Critical couplings of the finite-range well r³(1 − r) in four dimensions, from Birman–Schwinger traces

In the continuum in four dimensions, H = −∇² − g v(r) (ħ = 1, mass ½), with v(r) = r³(1 − r) for r < 1 and v = 0 beyond. Bound states with ℓ = 0 appear at couplings g₁ < g₂ < …. Bound the first two from the sums Tₙ = Σⱼ gⱼ⁻ⁿ, then repeat for ℓ = 1 and for ℓ = 2.

Bounds are rounded outwards (lower ones down, upper ones up). Percentages come from the printed numbers.

At zero energy the radial function is f, with f″ + 3f′/r = −g v f and f(0) = 1. It joins 1/r² at r = 1 when the Jost function D(g) = f(1) + f′(1)/2 vanishes. In f = Σ(−g)ⁿfₙ, with f₀ = 1, the step from v fₙ to fₙ₊₁ turns r^p into r^(p+2)/((p + 2)(p + 4)). With D = Σ(−g)ⁿdₙ, so that dₙ₊₁ = ∫₀¹ r v fₙ dr/2:

v f₀ = r³ − r⁴
f₁ = r⁵/35 − r⁶/48
d₁ = 1/10 − 1/12 = 1/60 ≈ 0.01666667
v f₁ = r⁸/35 − 83r⁹/1680 + r¹⁰/48
f₂ = r¹⁰/4200 − 83r¹¹/240240 + r¹²/8064
d₂ = 1/700 − 83/36960 + 1/1152 = 113/2217600 ≈ 0.00005095599
d₃ = 701/11027016000, d₄ ≈ 4.285256×10⁻¹¹, d₅ ≈ 1.805932×10⁻¹⁴

Decimals are shown rounded, and later steps use unrounded values. D is the determinant Π(1 − g/gⱼ) of a positive kernel, so T₁ = d₁, T₂ = d₁T₁ − 2d₂, and so on by Newton's identities:

T₂ = 1/3600 − 113/1108800 = 13/73920 ≈ 0.0001758658
T₃ = 13/4435200 − 113/133056000 + 701/3675672000 = 9/3960320 ≈ 2.272544×10⁻⁶
T₄ ≈ 3.787573×10⁻⁸ − 8.961416×10⁻⁹ + 1.059519×10⁻⁹ − 1.714102×10⁻¹⁰ ≈ 2.980242×10⁻⁸
T₅ ≈ 3.914634×10⁻¹⁰

Positivity means Tₙ^(−1/n) < g₁ < Tₙ₋₁/Tₙ. By Bonferroni's inequalities, the first zero of D cut off at order n is a lower bound for odd n and an upper one for even n. A validated node count gives 76.113989 < g₁ < 76.113990, and brackets give each printed bound's relative error, from the middle of that interval.

n | Tₙ^(−1/n) | Tₙ₋₁/Tₙ | zero at order n
1 | 60.0 (21%) | none | 60.0 (21%)
2 | 75.40 (0.94%) | 94.8 (25%) | 79.2 (4.1%)
3 | 76.061 (0.070%) | 77.4 (1.7%) | 75.97 (0.19%)
4 | 76.1091 (0.0064%) | 76.26 (0.19%) | 76.1186 (0.0061%)
5 | 76.11351 (0.00063%) | 76.131 (0.022%) | 76.11388 (0.00014%)

Four traces also define a 2×2 Ritz problem, (T₁ − gT₂)(T₃ − gT₄) = (T₂ − gT₃)², or g² − 1264.059g + 90488.09 = 0. Its roots G₁ ≈ 76.176 and G₂ ≈ 1187.9 give g₁ ≤ 76.176, 2.4 times closer than T₃/T₄, and g₂ ≤ 1188. Taking G₂⁻⁴ ≈ 5.02×10⁻¹³ out of T₄ raises that trace's bound from 76.10919 to g₁ ≥ 76.10951, which removes 6.7% of its error. Taking G₁⁻² ≈ 0.00017233 out of T₂ gives g₂ ≥ 531, which is 13% below the node count's g₂ ≈ 607.03.

For ℓ = 1, the divisor is (p + 2)(p + 6) and D = f(1) + f′(1)/4:
v f₀ = r³ − r⁴
f₁ = r⁵/45 − r⁶/60
d₁ = 1/20 − 1/24 = 1/120 ≈ 0.008333333
v f₁ = r⁸/45 − 7r⁹/180 + r¹⁰/60
f₂ = r¹⁰/6300 − 7r¹¹/29700 + r¹²/11520
d₂ = 1/1800 − 7/7920 + 1/2880 = 1/52800 ≈ 0.00001893939
d₃ = 533/27143424000, d₄ ≈ 1.158580×10⁻¹¹
T₂ = 1/14400 − 1/26400 = 1/31680 ≈ 0.00003156566
T₃ = 1/3801600 − 1/6336000 + 533/9047808000 = 1/6092800 ≈ 1.641282×10⁻⁷
T₄ ≈ 1.3677346×10⁻⁹ − 5.978344×10⁻¹⁰ + 1.636369×10⁻¹⁰ − 4.63432×10⁻¹¹ ≈ 8.871939×10⁻¹⁰
Then g² − 2073.914g + 348088.6 = 0, so 183.23 ≤ g₁ ≤ 184.21 and, from T₂, 691 ≤ g₂ ≤ 1890.

For ℓ = 2, the divisor is (p + 2)(p + 8) and D = f(1) + f′(1)/6:
v f₀ = r³ − r⁴
f₁ = r⁵/55 − r⁶/72
d₁ = 1/30 − 1/36 = 1/180 ≈ 0.005555556
v f₁ = r⁸/55 − 127r⁹/3960 + r¹⁰/72
f₂ = r¹⁰/8800 − 127r¹¹/740520 + r¹²/15552
d₂ = 1/3300 − 127/261360 + 1/5184 = 157/15681600 ≈ 0.00001001173
d₃ ≈ 8.849689×10⁻⁹, d₄ ≈ 4.629149×10⁻¹²
T₂ = 1/32400 − 157/7840800 = 17/1568160 ≈ 0.00001084073
T₃ = 17/282268800 − 157/2822688000 + 259891/9789081984000 = 1109/35596661760 ≈ 3.115461×10⁻⁸
T₄ ≈ 1.73081149×10⁻¹⁰ − 1.08534505×10⁻¹⁰ + 4.9164940×10⁻¹¹ − 1.8516596×10⁻¹¹ ≈ 9.519499×10⁻¹¹
Then g² − 3114.076g + 905269.1 = 0, so 320.15 ≤ g₁ ≤ 324.6 and, from T₂, 862 ≤ g₂ ≤ 2790.

In these two cases node counts give g₁ ≈ 183.34 and 320.76, and g₂ ≈ 837.32 and 1096.5, so g₂/g₁ goes from 7.98 to 4.57 and 3.42. Bargmann's 1/T₁ now falls short of g₁ by 35% and 44%, and T₂^(−1/2) by 2.9% and 5.3%. Since 324.6 < 531, the first ℓ = 2 level binds before the second ℓ = 0 level.